14 particles with the Coulomb repulsion 1/r in a periodic 3D cell

14 identical classical particles lie in a periodic cell of volume 14, which is a 1 : 1 : 2 box. They and their images interact by v(r) = 1/r, in a uniform neutralizing background. Enclose e₀, the least value of the energy per particle e.

Bounds, including those on the frustration, are rounded outwards (lower ones down, upper ones up). Gaps come from the printed bounds.

The edges are 1.913, 1.913, 3.826, and the wave exp(2πik·x) with indices (n₁ n₂ n₃) has k² = q/14.637, where q = 4n₁² + 4n₂² + n₃². Take Ewald's split v = s + w with s = erfc(√π r)/r, and let a hat denote the Fourier transform. Then e = b + ½ Σ s(r) + ½ Σ m ŵ(k). The first sum is over a particle's partners and images, averaged over particles, and the second over k ≠ 0, with m = |Σ exp(2πik·x)|²/196. The constant is b = [−ŝ(0) − w(0)]/2 = −1.5. Both sums are nonnegative, and a particle's own images give 1.70×10⁻⁶, so e₀ ≥ −1.5000.

A Bravais lattice fits if its reciprocal basis has integer indices with determinant ±14. The best found are:
basis | q | first three r (partners) | ½ Σ s | ½ Σ m ŵ | e, at most
(0 2 0) (1 −1 −3) (2 −1 1) | 16, 17, 21 | 0.985 (2), 1.127 (2), 1.135 (4) | 0.0294958 | 0.0318835 | −1.4386207
(0 2 0) (1 1 3) (2 0 −1) | 16, 17, 17 | 0.985 (2), 1.11 (4), 1.127 (2) | 0.030552 | 0.033304 | −1.43614
(1 0 3) (0 2 0) (2 −1 −1) | 13, 16, 21 | 0.985 (2), 1.076 (4), 1.127 (2) | 0.03325 | 0.03920 | −1.4275
(1 0 3) (2 0 −1) (1 −2 0) | 13, 17, 20 | 0.956 (2), 1.067 (2), 1.127 (2) | 0.0344 | 0.0391 | −1.4265
None of 304 numerical descents beats the first.

Following Delsarte and Yudin, move a function g(x) = Σ g_k cos(2πk·x)/14 from the first sum to the second. Both stay nonnegative if g lies below s summed over images and g_k ≥ −ŵ(k), and the bound rises by [g₀ − g(0)]/2. Linear programs find g, and Taylor bounds on boxes prove the inequality. Gaps are relative to the 0.0614 between b and the upper bound. Unused waves have g_k = 0, so their ½ Σ m ŵ is dropped, which is listed for the best trial on the same scale. The relaxed (dual) optimum can give an unused wave an impossible m ≤ −0.002, and the first with k² < 5.5 is named.
q up to | waves | lower bound | gap | dropped | violated | seconds
5 | 16 | −1.4872 | 79% | 52% | m(1 0 2) = −0.41 | 0.2
9 | 38 | −1.4764 | 62% | 52% | m(1 1 2) = −0.20 | 0.3
17 | 76 | −1.4630 | 40% | 13% | m(0 0 5) = −0.34 | 0.5
33 | 202 | −1.44548 | 11% | 0.24% | m(2 1 4) = −0.096 | 0.7
53 | 418 | −1.44425 | 9.2% | under 0.1% | m(1 1 7) = −0.021 | 1.5
69 | 624 | −1.4442212 | 9.1% | under 0.1% | m(3 0 6) = −0.011 | 1.2
So −1.4442212 ≤ e₀ ≤ −1.4386207.

Some waves of the best certificate, with m averaged over those related by symmetry (uncertified; 0 means zero within the solvers' tolerance):
indices | number | q | k | ŵ | ŵ + g_k | m, relaxed | m, trial
(0 0 1) | 2 | 1 | 0.261 | 3.76 | 3.80 | 0 | 0
(0 0 2) | 2 | 4 | 0.523 | 0.494 | 0.496 | 0 | 0
(1 0 0) | 4 | 4 | 0.523 | 0.494 | 0.491 | 0 | 0
(1 0 2) | 8 | 8 | 0.739 | 0.105 | 0.0878 | 0 | 0
(1 1 0) | 4 | 8 | 0.739 | 0.105 | 0.0850 | 0 | 0
(0 0 3) | 2 | 9 | 0.784 | 0.0750 | 0.0627 | 0 | 0
(1 1 1) | 8 | 9 | 0.784 | 0.0750 | 0.0554 | 0 | 0
(1 1 2) | 8 | 12 | 0.905 | 0.0296 | 0.0131 | 0 | 0
(1 0 3) | 8 | 13 | 0.942 | 0.0220 | 0.00840 | 0 | 0
(0 0 4) | 2 | 16 | 1.046 | 0.00939 | 0.0040 | 0 | 0
(2 0 0) | 4 | 16 | 1.046 | 0.00939 | 0 | 0.39 | 0.50
(1 1 3) | 8 | 17 | 1.078 | 0.00713 | 0 | 0.39 | 0.50
(2 0 1) | 8 | 17 | 1.078 | 0.00713 | 0 | 0.034 | 0
(1 0 4) | 8 | 20 | 1.169 | 0.00318 | 0 | 0.24 | 0.25
(2 0 2) | 8 | 20 | 1.169 | 0.00318 | 0 | 0.040 | 0
(2 1 0) | 8 | 20 | 1.169 | 0.00318 | 0 | 0.026 | 0
(2 1 1) | 16 | 21 | 1.198 | 0.00245 | 0 | 0.22 | 0.25
(1 1 4) | 8 | 24 | 1.280 | 0.00112 | 0 | 0.19 | 0
(2 1 2) | 16 | 24 | 1.280 | 0.00112 | 0 | 0.12 | 0
(0 0 5) | 2 | 25 | 1.307 | 0.000871 | 0.0032 | 0 | 0
(2 1 4) | 16 | 36 | 1.568 | 5.71×10⁻⁵ | 0.00047 | 0 | 0.25
Over all waves, and from unrounded values, the trial's ½ Σ (ŵ + g_k) m is 24% of the gap, with 17% from (2 1 4), and its pairs' s − g is the rest.

The infinite bcc crystal has e = −1.44423075. This cell provably frustrates it, by between 9.5×10⁻⁶ and 0.0057 per particle.